The saturation field of a Heisenberg magnet on an infinite chain of period three

Site i has spin sᵢ and spin vector Sᵢ (ħ = 1). H is the sum of h over all shifts of the site numbers by multiples of 3. When −BΣᵢ Sᵢᶻ is added, the fully polarized state is a ground state exactly when B ≥ B*. Enclose B* for
  (a) h = S₁·S₂ + 2S₂·S₃ + 2S₃·S₄, with all spins 3/2
  (b) h = S₁·S₂ + S₂·S₃ + S₃·S₄, with all spins 3/2
  (c) h = 3S₁·S₂ + S₂·S₃ + S₃·S₄, with all spins 1/2
  (d) h = S₁·S₂ + S₂·S₃ + S₃·S₄, with spin 1/2 on site 1; 3/2 on sites 2 and 3

Bounds are rounded outwards (lower ones down, upper ones up). Percentages come from the rounded numbers as printed.

(a) Put nᵢ = sᵢ − Sᵢᶻ ≥ 0 and let J be the couplings. Counted from the polarized state, the energy is Σ Jnᵢnⱼ + Σ (B − Σⱼ Jsⱼ)nᵢ plus the transverse exchange. With |A|² = A†A, that exchange is the cross part of W/2, where
  W = |S₁⁺ + S₂⁺|² + (1/6)|3S₂⁺ + 2S₃⁺|² + (1/12)|4S₂⁺ + 3S₃⁺|² + (1/6)|2S₃⁺ + 3S₄⁺|² + (1/12)|3S₃⁺ + 4S₄⁺|² + translates.
The rest of W is Σ κᵢSᵢ⁻Sᵢ⁺, and Sᵢ⁻Sᵢ⁺ = nᵢ(2sᵢ + 1 − nᵢ) ≤ 2sᵢnᵢ. Both W and Σ Jnᵢnⱼ are nonnegative and can be dropped. So no number of flips lowers the energy once B ≥ Σⱼ Jsⱼ + κᵢsᵢ at every site:
site | Σⱼ Jsⱼ | κᵢ | field
1 | 9/2 | 1 + 3/2 + 4/3 = 23/6 | 41/4
2 | 9/2 | 1 + 3/2 + 4/3 = 23/6 | 41/4
3 | 6 | 2/3 + 3/4 + 2/3 + 3/4 = 17/6 | 41/4
So B* ≤ 41/4.

One magnon, made by Σ uᵢSᵢ⁻, lowers the energy if B < Σ Jsᵢsⱼ(uᵢ − uⱼ)²/Σ sᵢuᵢ². With u = (2, −2, 3), changing sign from cell to cell,
  B* ≥ [(9/4)·4² + 9·5²]/[3·2² + (3/2)·3²] = 174/17 ≥ 10.2352.

Hence 10.2352 ≤ B* ≤ 10.25, a gap of 0.14% of the lower bound.

(b) Now
  W = |S₁⁺ + S₂⁺|² + |S₂⁺ + S₃⁺|² + |S₃⁺ + S₄⁺|² + translates.
It is enough that B reach these fields:
site | Σⱼ Jsⱼ | κᵢ | field
1 | 3 | 1 + 1 = 2 | 6
2 | 3 | 1 + 1 = 2 | 6
3 | 3 | 1 + 1 = 2 | 6
So B* ≤ 6.

With u = (1, −1, 1), changing sign from cell to cell,
  B* ≥ [(27/4)·2²]/[(9/2)·1²] = 6. The bounds meet, so B* = 6.

(c) Now
  W = 3|S₁⁺ + S₂⁺|² + (2/13)|S₂⁺ + 2S₃⁺|² + (3/13)|S₂⁺ + 3S₃⁺|² + (2/13)|2S₃⁺ + S₄⁺|² + (3/13)|3S₃⁺ + S₄⁺|² + translates.
It is enough that B reach these fields:
site | Σⱼ Jsⱼ | κᵢ | field
1 | 2 | 3 + 2/13 + 3/13 = 44/13 | 48/13
2 | 2 | 3 + 2/13 + 3/13 = 44/13 | 48/13
3 | 1 | 8/13 + 27/13 + 8/13 + 27/13 = 70/13 | 48/13
So B* ≤ 48/13.

With u = (3, −3, 1), changing sign from cell to cell,
  B* ≥ [(3/4)·6² + (1/2)·4²]/[3² + (1/2)·1²] = 70/19 ≥ 3.6842.

Hence 3.6842 ≤ B* ≤ 3.6924, a gap of 0.22% of the lower bound.

(d) Now
  W = (1/6)|3S₁⁺ + 2S₂⁺|² + |S₂⁺ + S₃⁺|² + (1/6)|2S₃⁺ + 3S₄⁺|² + translates.
It is enough that B reach these fields:
site | Σⱼ Jsⱼ | κᵢ | field
1 | 3 | 3/2 + 3/2 = 3 | 9/2
2 | 2 | 2/3 + 1 = 5/3 | 9/2
3 | 2 | 1 + 2/3 = 5/3 | 9/2
So B* ≤ 9/2.

With u = (2, −1, 1), changing sign from cell to cell,
  B* ≥ [(3/2)·3² + (9/4)·2²]/[(1/2)·2² + 3·1²] = 9/2 = 4.5. The bounds meet, so B* = 9/2 = 4.5.